A Delsarte–Yudin test of the axes through a cyclic code of length 13 and dimension 6 over GF(3) as a ground state of exp(−4r²) on ℝP²⁵

N = 729 undirected axes in ℝ²⁶ act as classical particles. Two at an angle θ have the distance r = sin θ. The energy E sums exp(−4r²) over all 265356 pairs, and E₀ is its minimum. The candidate is the axes through the sequences of length 13 over GF(3) that obey the linear recurrence with characteristic polynomial z⁶ + 2z⁴ + 2z³ + 2z² + 1, with each symbol replaced by a vertex of an equilateral triangle centred at 0 and the whole vector normalized.

Bounds are rounded outwards (lower ones down, upper ones up). Unlike other decimals, differences from a bound (also as percentages) use its printed value, and shares of the slack are rounded so that they add up.

Words that differ in w places have the inner product 1 − (3/26)w. The code is linear, and listing it gives each word's partners as 104 at w = 6, 78 at w = 7, 156 at w = 8, 130 at w = 9, 156 at w = 10, 78 at w = 11, 26 at w = 12. For axes these inner products are squared.

With t = cos²θ, a pair has f(t) = exp(4t − 4). The zonal polynomials of ℝP²⁵ are P₁ = (26t − 1)/25, P₂ = (280t² − 56t + 1)/225, P₃ = (2176t³ − 960t² + 90t − 1)/1305, … Decimals are calculated from unrounded values, and then rounded.
t | partners n | f | P₁ | P₂ | P₃
1/676 | 130 | 0.0184243 | −1/26 | 233/57122 | −0.00066587
1/169 | 156 | 0.0187543 | −11/325 | 2153/714025 | −0.00038361
4/169 | 156 | 0.0201344 | −1/65 | −107/142805 | 0.00047604
25/676 | 78 | 0.0212357 | −1/650 | −4367/1428050 | 0.00086244
49/676 | 78 | 0.0244761 | 23/650 | −0.0070579 | 0.0010026
16/169 | 104 | 0.0267478 | 19/325 | −5687/714025 | 0.00058430
25/169 | 26 | 0.0330979 | 37/325 | −3671/714025 | −0.0012644
So E/N = ½ Σ n f = 7.83482. The candidate's structure factors S_k = 1 + Σ n P_k are S₁ = 0, S₂ = 1458/10985, S₃ = 1.1012, so it's a 1-design. Any configuration's S_k are sums of squares, and for h = Σ c_k P_k,
2E/N = 729c₀ − h(1) + Σ n (f − h) + Σ_(k≥1) c_k S_k.
A bound needs h ≤ f and c₁, c₂, … ≥ 0.

In an ideal 2-design, the 728 partners would have Σt = 703/26, Σt² = 1459/728. Radau quadrature puts them at 0 and the root of 19684t − 1459, that is at 0, 0.0741, with weights 363.21, 364.79. Let h touch f nearby. The divided differences of f at 0, 1/14, 1/14 are
order 0: 0.0183156, 0.0243728, 0.0243728
order 1: 0.0848009, 0.0974914
order 2: 0.177667
Newton's products expand as
t = 1/26 + (25/26) P₁
t(t − 1/14) = 1/728 + (45/364) P₁ + (45/56) P₂
So h = 0.0218213 + 0.103504 P₁ + 0.142768 P₂. The slack f − h = t(t − 1/14)² f⁽³⁾(ξ)/6 is nonnegative, like every derivative of f. Hence E₀/N ≥ (729c₀ − h(1))/2 ≈ (729 × 0.0218213 − 0.268093)/2, and
7.8198 ≤ E₀/N ≤ 7.8349.

These bounds differ by 0.0151, which is 11% of the 0.140 saved over random positions. Of the slack, 0.7% comes from t = 1/676, 3.0% from t = 1/169, 6.5% from t = 4/169, 2.7% from t = 25/676, under 0.1% from t = 49/676, 4.4% from t = 16/169, 19.6% from t = 25/169 and 63.1% from S₂.

Lower degrees give 7.73 (degree 1, contacts at 0.037).